Two bosons and an impurity in a one-dimensional trap

Two identical bosons A of mass 1 and an atom B of mass 4 move on a continuous line, each in a harmonic trap with ħ = ω = 1. Pairs repel by gδ(x − x′), with g(AA) = 5 and g(AB) = 3. E is the lowest level of even parity of the internal motion, without the centre of mass's ½.

Bounds are rounded outwards (lower ones down, upper ones up). Gaps come from the printed numbers.

In mass-scaled coordinates this is a plane oscillator, where a pair of reduced mass μ makes a δ line of strength γ = g√μ: 5√(1/2) = 3.5355 for AA and 3√(4/5) = 2.6833 for AB. Each ordering fills a wedge of angle φ, with cos²φ = (1/2) × (4/5)/1² = 2/5 (50.768°) for AAB and cos²φ = (4/5) × (4/5)/4² = 1/25 (78.463°) for ABA. Free levels are 1, 3, 3, 5, 5, 5, 7, 7, …, and hard cores on all three pairs give 1 + 180°/78.463° in ABA, so 1 ≤ E ≤ 3.295.

In the free state with (0, 0) quanta along and across AA, √π V = 3.5355 + 2 × 2.6833 ≈ 8.902, so first order estimates 1 + 8.902/√π = 6.022, beyond even the hard-core value.

Weinstein weakens each line by letting it act on only n Hermite modes. With G their free resolvent, each negative eigenvalue of 1/γ + G(ε) is a level lifted above ε. Take ε = 2.3 and the mode exp(−x²/2), which leaves 1.8 for the motion across. On one line G = Γ(−0.65)/2Γ(−0.15) = 0.2641. Between lines √π G = Σⱼ C(2j, j) 4⁻ʲ cos²ʲφ/(2j + 1 − ε):
AA and AB: −1/1.3 + (1/5)/0.7 + (3/50)/2.7 + (1/50)/4.7 + (7/1000)/6.7 + …, so the whole series gives G = −0.2570
AB and the other AB: −1/1.3 + (1/50)/0.7 + (3/5000)/2.7 + 2.00×10⁻⁵/4.7 + 7.00×10⁻⁷/6.7 + …, so G = −0.4177.
On AA and the normalized sum of the AB modes (whose coupling to AA gains √2), 1/γ + G = [[0.2828 + 0.2641, −0.3635], [−0.3635, 0.3727 + 0.2641 − 0.4177]], with eigenvalues −0.016 and 0.782. Of one free level under 2.3, none can stay, so E ≥ 2.3. At 2.35, [[0.596, −0.323], [−0.323, 0.286]] lifts zero of one, too few.

Rayleigh–Ritz with polynomials in each wedge's polar coordinates gives upper bounds. Gaps are relative to the shift from 1, about 1.78.
n | trial functions | lower | upper | gap | time
1 | 6 | 2.30 | 2.95 | 37% | 40 ms
2 | 15 | 2.742 | 2.780 | 2.1% | 40 ms
4 | 45 | 2.7736 | 2.7790 | 0.30% | 50 ms
8 | 91 | 2.7777 | 2.7790 | 0.073% | 90 ms
16 | 191 | 2.77858 | 2.77893 | 0.020% | 0.23 s
32 | 305 | 2.77882 | 2.77893 | 0.0062% | 0.52 s
So 2.77882 ≤ E ≤ 2.77893. Eight modes give 2.288 without AA (whose trial ⟨V⟩ is 0.071) and 1.726 without AB (whose trial ⟨V⟩ is 0.423).

The same methods enclose the other low levels of this symmetry.
level | free | bounds (lower at n = 8) | all cores hard
second | 3 | [3.77947, 3.77962] | 1 + 180°/50.768° ≈ 4.546 in AAB
third | 3 | [4.6681, 4.6724] | 3 + 180°/78.463° ≈ 5.294 in ABA
fourth | 5 | [5.70627, 5.70670] | 3 + 180°/50.768° ≈ 6.546 in AAB
fifth | 5 | [6.5733, 6.5824] | 5 + 180°/78.463° ≈ 7.294 in ABA
sixth | 5 | [6.63327, 6.63381] | 1 + 540°/78.463° ≈ 7.882 in ABA

Scaling all couplings:
g(AA), g(AB) | lower at n = 16 | upper
0.5, 0.3 | 1.435518 | 1.435550
2.5, 1.5 | 2.36150 | 2.36189
10, 6 | 3.03646 | 3.03667
50, 30 | 3.243746 | 3.243813